Weighted clusters for the SU(3) Heisenberg model on the square-hexagon-dodecagon lattice, J = (1, 1, 1)

SU(3) spins, each with three colours, sit on the infinite square-hexagon-dodecagon lattice (4.6.12). Its 2D cell has twelve sites (A1 to A12), and A10(−1,1) is A10 shifted by (−1,1) cells. Each cell's 18 bonds form three symmetry classes:
class 1, J₁ = 1: A1–A4, A2–A3, A5–A6, A7–A9, A8–A11, A10–A12 (making dimers)
class 2, J₂ = 1: A1–A2, A3–A4, A5–A11, A6–A8, A7–A10, A9–A12 (making dimers)
class 3, J₃ = 1: A1–A5, A2–A10(−1,1), A3–A8(0,1), A4–A9, A6–A7, A11–A12(−1,0) (making dimers)
H = Σ J Pᵢⱼ counts each bond once. Pᵢⱼ swaps two sites' colours. Bound the ground-state energy per site, e.

Bounds are rounded outwards (lower ones down, upper ones up). Unless stated otherwise, gaps and percentages come from the printed numbers.

Let p₁, p₂, p₃ be the means of ⟨P⟩ over each class. Then e = 0.5 p₁ + 0.5 p₂ + 0.5 p₃. The contents of Young diagrams with at most three rows show p₁ + p₂ + p₃ ≥ −2 on a three-arm star (A1, A2, A4, A5). Multiplying by 0.5 gives e ≥ −1.0000.

Any state bounds e from above. These repeat a unit along the given cell vectors, perhaps with commuting or disjoint gates on top, so that interval arithmetic can evaluate them on the infinite lattice.
optimized unit | repeated by | e ≤
twelve unentangled spins | (1,0) (0,1) | 10⁻⁶
two 9-site and one 6-site cluster | (1,0) (1,−2) | −0.5537
two 9-site and one 6-site cluster joined by six 3-site gates | (1,0) (1,−2) | −0.6410

For Anderson's cluster bound, spread one cell's total couplings, 6 for p₁, 6 for p₂ and 6 for p₃, over the matching terms in a cluster, to make an operator W. Averaged over its symmetry copies, ⟨W⟩ = 12e in the ground state, so e ≥ λ/12 for its lowest eigenvalue λ. The weights can be tuned, and other terms added with weights that cancel over equivalent places, since neither changes that average. These are five of 38 clusters tried with tuned weights, each the best trade-off of bound and simplicity in its size range, except III, picked as a weaker contrast:
I, A1 with its three neighbours and two further sites: A1, A4, A5, A2, A3, A6
II, a square with its four neighbours: A1, A2, A3, A4, A5, A9, A8(0,1), A10(−1,1)
III, a class-3 bond with its four neighbours and two further sites: A1, A5, A4, A6, A2, A11, A12(−1,0), A10(−1,1)
IV, A1 with its three neighbours and five further sites: A1, A4, A5, A2, A3, A9, A6, A10(−1,1), A8(0,1)
V, A1 with its three neighbours and seven further sites: A1, A4, A5, A2, A3, A9, A6, A10(−1,1), A11, A8, A8(0,1)

The table has certified lower bounds on e, with the number of free weights in brackets. The gap is from a row's best bound to the best trial state's energy, relative to 1.1410, that state's depth below the infinite-temperature energy 0.5.
cluster | sites | bonds by class | equal weights | tuned weights | added pair terms | added three-site terms | gap | seconds
I | 6 | 3+2+1 | −1.0179 | −0.9473 (3) | −0.9408 (5) | −0.9391 (10) | 26% | 0.2
II | 8 | 2+2+4 | −0.8160 | none free | none free | none free | 15% | 0.1
III | 8 | 2+2+3 | −1.0441 | −0.9583 (1) | −0.9533 (2) | −0.9526 (4) | 27% | 0.5
IV | 9 | 3+2+4 | −0.9009 | −0.8137 (6) | −0.8038 (22) | −0.8019 (68) | 14% | 7
V | 11 | 4+4+4 | −0.8226 | −0.7901 (9) | −0.7794 (34) | not run | 12% | 11
On V, tuned weights close 18% of the gap from −0.8226 and added pair terms 5.9%. The 6 sites of I beat the 8 of III by 0.0135.

Number the sites of V from 1 to 11. Each row's terms share its weight evenly.
for | terms | equal weight | mean in a ground state of that W | tuned weight
p₁ | 1–2 | 1.5 | −0.413 | 2.57
p₁ | 3–7 | 1.5 | −0.234 | 1.34
p₁ | 4–5 | 1.5 | −0.368 | 1.73
p₁ | 9–10 | 1.5 | −0.717 | 0.36
p₂ | 1–4 | 1.5 | −0.413 | 2.57
p₂ | 2–5 | 1.5 | −0.368 | 1.73
p₂ | 3–9 | 1.5 | −0.234 | 1.34
p₂ | 7–10 | 1.5 | −0.717 | 0.36
p₃ | 1–3 | 1.5 | −0.592 | 2.88
p₃ | 2–6 | 1.5 | −0.850 | 1.09
p₃ | 4–8 | 1.5 | −0.850 | 1.09
p₃ | 5–11 | 1.5 | −0.826 | 0.94
Equal weights let p₂ be −0.717 on 7–10 but −0.234 on the equivalent 3–9. Tuning gives these two terms the weights 0.36 and 1.3, and both means become −0.424 in a mixture of the tuned W's lowest states. For the Young diagrams [5,3,3], [4,4,3], [5,4,2], [6,3,2], [5,5,1], W's lowest levels are −9.4819, −9.4805, −9.4416, −8.7025, −8.3432, and no other sector goes below the least of them. With these rounded weights, interval Cholesky factorization proves W ≥ −9.4820, so e ≥ −0.7902. The table's −0.7901 comes from a separate certificate, with the weights tuned to seven decimals.

That optimum still tells apart operators that the lattice makes equivalent. Added terms equalize the sets (a), (b) and (c) in turn, each the best of up to four tried, using twelve of the 25 further free weights.
set | added terms | mean just before its turn | weight
(a) | P on 1–5 | 0.609 | 0.01
(a) | P on 2–4 | 0.635 | −0.03
(a) | P on 3–10 | 0.213 | −0.07
(a) | P on 7–9 | 0.780 | 0.09
(b) | P on 1–6 | 0.136 | 0.04
(b) | P on 1–7 | 0.137 | 0.26
(b) | P on 2–3 | 0.103 | 0.16
(b) | P on 4–11 | 0.044 | −0.1
(b) | P on 5–8 | −0.006 | −0.4
(b) | P on 6–7 | 0.121 | 0.04
(c) | P on 1–8 | 0.115 | 0.05
(c) | P on 1–9 | 0.148 | 0.26
(c) | P on 2–11 | 0.012 | −0.1
(c) | P on 3–4 | 0.107 | 0.19
(c) | P on 5–6 | −0.033 | −0.4
The twelve earlier weights are now 2.86, 0.97, 1.89, 0.28, 2.86, 1.89, 0.97, 0.28, 2.61, 1.42, 1.42, 0.55. With this rounding, W ≥ −9.3882, so e ≥ −0.7824, a gain of 0.0078. With unrounded weights, the three steps bring 33%, 26% and 41% of the gain. The table's −0.7794 comes from a separate certificate, with all 34 free weights tuned to seven decimals.

The best lower bound is the table's entry for V with added pair terms, whose certificate isn't printed. So −0.7794 ≤ e ≤ −0.6410, which is 0.6410 to 0.7794 below the unentangled state's 0.
uncertified mean | optimum of cluster V | best trial state | difference × coefficient in e
p₁ | −0.4115 | −0.4503 | −0.0194
p₂ | −0.4182 | −0.2409 | 0.0887
p₃ | −0.7290 | −0.5908 | 0.0691
The last column adds up to 0.1384, which is cluster V's gap.

Retuning cluster IV, without added terms, at other values of J₃ gives these bounds, beside its uncertified means:
J₃ | e ≥ | p₁ | p₂ | p₃
0.25 | −0.5690 | −0.47 | −0.52 | −0.58
0.5 | −0.6448 | −0.45 | −0.52 | −0.63
0.75 | −0.7267 | −0.44 | −0.51 | −0.68
1.25 | −0.9053 | −0.40 | −0.48 | −0.75
1.5 | −1.0009 | −0.38 | −0.45 | −0.78
2 | −1.2017 | −0.34 | −0.41 | −0.83
Used as a trial state at another J₃, the original ground state has energy e + (0.5 p₃)(J₃ − 1), which can't be below that row's bound. Since e ≤ −0.6410, J₃ = 0.25 gives p₃ ≤ (−0.5690 + 0.6410)/(−0.375) ≤ −0.192.